Where are the electrons of Np⁷⁵⁺?

Np⁷⁵⁺ (argon-like neptunium) has 18 electrons and a fixed nucleus, with H = Σᵢ(−½∇ᵢ² − 93/rᵢ) + W (continuum, nonrelativistic, atomic units), where W sums 1/rᵢⱼ over 153 pairs. Let n count the electrons within R of the nucleus. Bound ⟨n⟩ in an exact ground state, of energy E, for R = 0.022, 0.091 and 0.21 bohr.

Bounds are rounded outwards (lower ones down, upper ones up). The gap and percentages come from the printed numbers.

The Hartree–Fock determinant [Ne] 3s² 3p⁶ ¹S gives E ≤ −19525. So for any number t, a lower bound L on H + tn gives, in the ground state, t⟨n⟩ ≥ L − E ≥ L + 19525. Smearing the 18 electrons to Gaussians of width s lowers their repulsion, and their difference from a screening charge (charges q shaped like exp(−r²/a²)) has a positive Coulomb energy. Dropping that square gives Onsager's inequality W ≥ Σᵢu(rᵢ) − D, with u(r) = maxₛ[Σq erf(r/√(a² + s²))/r − 1/(√(2π)s)] and D = ΣΣqq′/√(π(a² + a′²)). That leaves independent electrons, whose lowest levels we add up. At t = 0, (q, a) = (1.8, 0.016), (6.8, 0.046), (9.4, 0.14) gives D ≤ 1642.12 (the unrounded sum of self-energies near 80.8, 401, 252 and cross terms near 284, 135, 489). At a few radii, with one term for each Gaussian and the smeared electron's self-energy last, adding the terms as rounded:

r | best s | u(r) | screened charge 93 − ru
0.01 | 0.011 | 96 + 160 + 75 − 36 = 295 | 90.1
0.02 | 0.014 | 73 + 151 + 75 − 28 = 271 | 87.6
0.05 | 0.024 | 35.5 + 112.5 + 71.7 − 16.6 = 203.1 | 82.8
0.1 | 0.044 | 18.0 + 66.2 + 62.5 − 9.1 = 137.6 | 79.2
0.2 | 0.084 | 9.0 + 33.9 + 43.1 − 4.7 = 81.3 | 76.7

Lower bounds on the filled levels of −½∇² − 93/r + u are 1s² −4045.07, 2s² −896.94, 2p⁶ −880.19, 3s² −367.90, 3p⁶ −361.12, so E ≥ −18067.68 − 1642.12 ≥ −19710. That gap, 185 or 0.95% of the upper bound's size, gets divided by t, so t can't be small, while a large t distorts the atom.

The term tn is a barrier of radius R for t > 0, which bounds the count from below, and a well for t < 0, which bounds it from above. The screening is refitted each time. The table has the best t of a round series, and, if that gives information, a smaller and a larger one.

R | t | L | count
0.022 | 500 | −18714 | ≥ 1.6
0.022 | 1000 | −17776 | ≥ 1.7
0.022 | 2000 | −16142 | ≥ 1.6
0.022 | −500 | −20769 | ≤ 2.5
0.022 | −1000 | −21896 | ≤ 2.4
0.022 | −2000 | −24396 | ≤ 2.5
0.091 | 150 | −18235 | ≥ 8.6
0.091 | 300 | −16816 | ≥ 9.0
0.091 | 700 | −13890 | ≥ 8.0
0.091 | −70 | −20417 | ≤ 12.8
0.091 | −150 | −21352 | ≤ 12.2
0.091 | −300 | −23298 | ≤ 12.6
0.21 | 70 | −18547 | ≥ 13.9
0.21 | 150 | −17310 | ≥ 14.7
0.21 | 300 | −15431 | ≥ 13.6
0.21 | −300 | −24947 | ≤ 18.1 (no information)
0.21 | −700 | −32094 | ≤ 17.96
0.21 | −1500 | −46466 | ≤ 17.97

For the barrier of height 1000 and radius 0.022, (q, a) = (1.7, 0.017), (7.2, 0.053), (8.9, 0.13) gives D ≤ 1594.52 and, per electron, the lower bounds 1s² −3321.75, 2s² −843.28, 2p⁶ −841.18, 3s² −354.38, 3p⁶ −349.22, so H + tn ≥ −16181.22 − 1594.52 ≥ −17776. Hence ⟨n⟩ ≥ (−17776 + 19525)/1000 ≥ 1.7.

For the well of depth 1000 and radius 0.022, (q, a) = (2.1, 0.016), (6.4, 0.043), (9.5, 0.13) gives D ≤ 1770.38 and, per electron, the lower bounds 1s² −4822.10, 2s² −934.80, 2p⁶ −933.90, 3s² −376.76, 3p⁶ −375.67, so H + tn ≥ −20124.74 − 1770.38 ≥ −21896. Hence ⟨n⟩ ≤ (−21896 + 19525)/(−1000) ≤ 2.4.

Taking the best rows, and that the count lies between 0 and 18:

R | subshells with ⟨r⟩ < R | determinant's count | certified count | enclosed charge 93 − ⟨n⟩
0.022 | 1s | 2.0 | 1.7 to 2.4 | 90.6 to 91.3
0.091 | 1s 2s 2p | 10.0 | 9.0 to 12.2 | 80.8 to 84.0
0.21 | 1s 2s 2p 3s 3p | 16.9 | 14.7 to 17.96 | 75.04 to 78.3

The intervals span 35%, 32% and 19% of the determinant's counts. On average at most 3.3 electrons lie beyond 0.21 bohr, and at least 0.04 do.